Intermediate Hamiltonians for a sum of two powers

In the continuum in three dimensions, H = −∇² + V(r) (ħ = 1, mass ½), with V(r) = r^(5/2) + r. Bound the lowest level E with ℓ = 0 and with ℓ = 1, by splitting off a solvable harmonic Hamiltonian H₀ and projecting the rest on N functions. Errors, in brackets, are relative to the kinetic energy.

Bounds are rounded outwards (lower ones down, upper ones up). Errors come from the printed numbers.

Write H = H₀ + W with W > 0. By Cauchy–Schwarz, W ≥ Σ|i⟩(B⁻¹)ᵢⱼ⟨j| for any N functions, where Bᵢⱼ = ⟨i|1/W|j⟩. Bazley takes H₀'s lowest eigenstates, so the levels are bounded below by those of an N×N matrix, but capped at the first level of H₀ that is left out. Ritz's upper bound uses ⟨i|W|j⟩ in place of B⁻¹. Integrals and eigenvalues are enclosed in interval arithmetic, and errors are measured from the middle of a validated node count's interval. The tables give that matrix's lowest eigenvalue, the cap, and the resulting bounds.

For ℓ = 0, 4.24300053 < E < 4.24300054, with a kinetic energy near 2.03, and the next level is between 9.757216 and 9.757217, with a kinetic energy near 4.95. The base potential 1.44r² leaves W = r − 1.44r² + r^(5/2). H₀'s levels begin 3.6, 8.4 and 13.2, and its first two reduced radial functions are r e^(−3r²/5) and (1 − 4r²/5)r e^(−3r²/5). In the first, ⟨1/W⟩ ≈ 1.977166, whose inverse 0.505774 replaces ⟨W⟩ ≈ 0.675044. For N = 2, with normalized functions, B ≈ [[1.977166, 0.8317168], [0.8317168, 1.418871]] and B⁻¹ ≈ [[0.671308, −0.393509], [−0.393509, 0.935454]].
N | matrix's lowest | cap | lower | Ritz | lower, next level
1 | 4.106 | 8.4 | 4.10 (7.0%) | 4.276 (1.6%) | 8.40 (27%)
2 | 4.24091 | 13.2 | 4.2409 (0.10%) | 4.243021 (0.0010%) | 9.36 (8.0%)
3 | 4.24109 | 18 | 4.2410 (0.099%) | 4.243017 (0.00081%) | 9.7511 (0.12%)
4 | 4.24123 | 22.8 | 4.2412 (0.089%) | 4.243014 (0.00066%) | 9.7551 (0.043%)
6 | 4.24199 | 32.4 | 4.2419 (0.054%) | 4.2430073 (0.00033%) | 9.7553 (0.039%)

Lowering the base to 1.44r² − 7.2 makes W more nearly constant, but lowers the caps. In its lowest state, ⟨1/W⟩ ≈ 0.1273217, whose inverse 7.85412 replaces ⟨W⟩ ≈ 7.87504. For N = 2, with normalized functions, B ≈ [[0.1273217057, 0.006197034027], [0.006197034027, 0.1166768553]] and B⁻¹ ≈ [[7.87447681, −0.418235482], [−0.418235482, 8.59289374]].
N | matrix's lowest | cap | lower | Ritz | lower, next level
1 | 4.2541 | 1.2 | 1.20 (150%) | 4.276 (1.6%) | 1.20 (173%)
2 | 4.2429592 | 6 | 4.242959 (0.0020%) | 4.243021 (0.0010%) | 6.00 (76%)
3 | 4.2429596 | 10.8 | 4.242959 (0.0020%) | 4.243017 (0.00081%) | 9.75703 (0.0038%)
4 | 4.2429605 | 15.6 | 4.242960 (0.0020%) | 4.243014 (0.00066%) | 9.757136 (0.0016%)
6 | 4.2429738 | 25.2 | 4.242973 (0.0014%) | 4.2430073 (0.00033%) | 9.757171 (0.00092%)
The cap sets the lower bound on E at N = 1.
The lowered base gives the better lower bound on E at N = 2, 3, 4 and 6.

For ℓ = 1, 6.95443894 < E < 6.95443895, with a kinetic energy near 3.44, and the next level is between 12.593435 and 12.593436, with a kinetic energy near 6.45. With the base 1.44r², H₀'s levels begin 6, 10.8 and 15.6, and its first two reduced radial functions are r²e^(−3r²/5) and (1 − 12r²/25)r²e^(−3r²/5). In the first, ⟨1/W⟩ ≈ 1.298073, whose inverse 0.770373 replaces ⟨W⟩ ≈ 1.02255. For N = 2, with normalized functions, B ≈ [[1.2980725, 0.56784550], [0.56784550, 1.0302463]] and B⁻¹ ≈ [[1.015135, −0.5595166], [−0.5595166, 1.279033]].
N | matrix's lowest | cap | lower | Ritz | lower, next level
1 | 6.770 | 10.8 | 6.77 (5.4%) | 7.023 (2.0%) | 10.80 (28%)
2 | 6.954050 | 15.6 | 6.95405 (0.011%) | 6.95455 (0.0032%) | 12.14 (7.0%)
3 | 6.954086 | 20.4 | 6.95408 (0.010%) | 6.954483 (0.0013%) | 12.5834 (0.16%)
4 | 6.954260 | 25.2 | 6.95426 (0.0052%) | 6.9544419 (0.000086%) | 12.5923 (0.018%)
6 | 6.954313 | 34.8 | 6.95431 (0.0037%) | 6.9544405 (0.000045%) | 12.59312 (0.0049%)

Lowering the base to 1.44r² − 7.2 makes W more nearly constant, but lowers the caps. In its lowest state, ⟨1/W⟩ ≈ 0.1222618, whose inverse 8.17917 replaces ⟨W⟩ ≈ 8.22255. For N = 2, with normalized functions, B ≈ [[0.122261849, 0.00833246180], [0.00833246180, 0.111129293]] and B⁻¹ ≈ [[8.2211772, −0.61642293], [−0.61642293, 9.0447468]].
N | matrix's lowest | cap | lower | Ritz | lower, next level
1 | 6.9792 | 3.6 | 3.60 (98%) | 7.023 (2.0%) | 3.60 (139%)
2 | 6.9544014 | 8.4 | 6.954401 (0.0011%) | 6.95455 (0.0032%) | 8.40 (65%)
3 | 6.9544077 | 13.2 | 6.954407 (0.00093%) | 6.954483 (0.0013%) | 12.59313 (0.0047%)
4 | 6.954432096 | 18 | 6.9544320 (0.00020%) | 6.9544419 (0.000086%) | 12.593347 (0.0014%)
6 | 6.95443369 | 27.6 | 6.9544336 (0.00016%) | 6.9544405 (0.000045%) | 12.593425 (0.00016%)
The cap sets the lower bound on E at N = 1.
The lowered base gives the better lower bound on E at N = 2, 3, 4 and 6.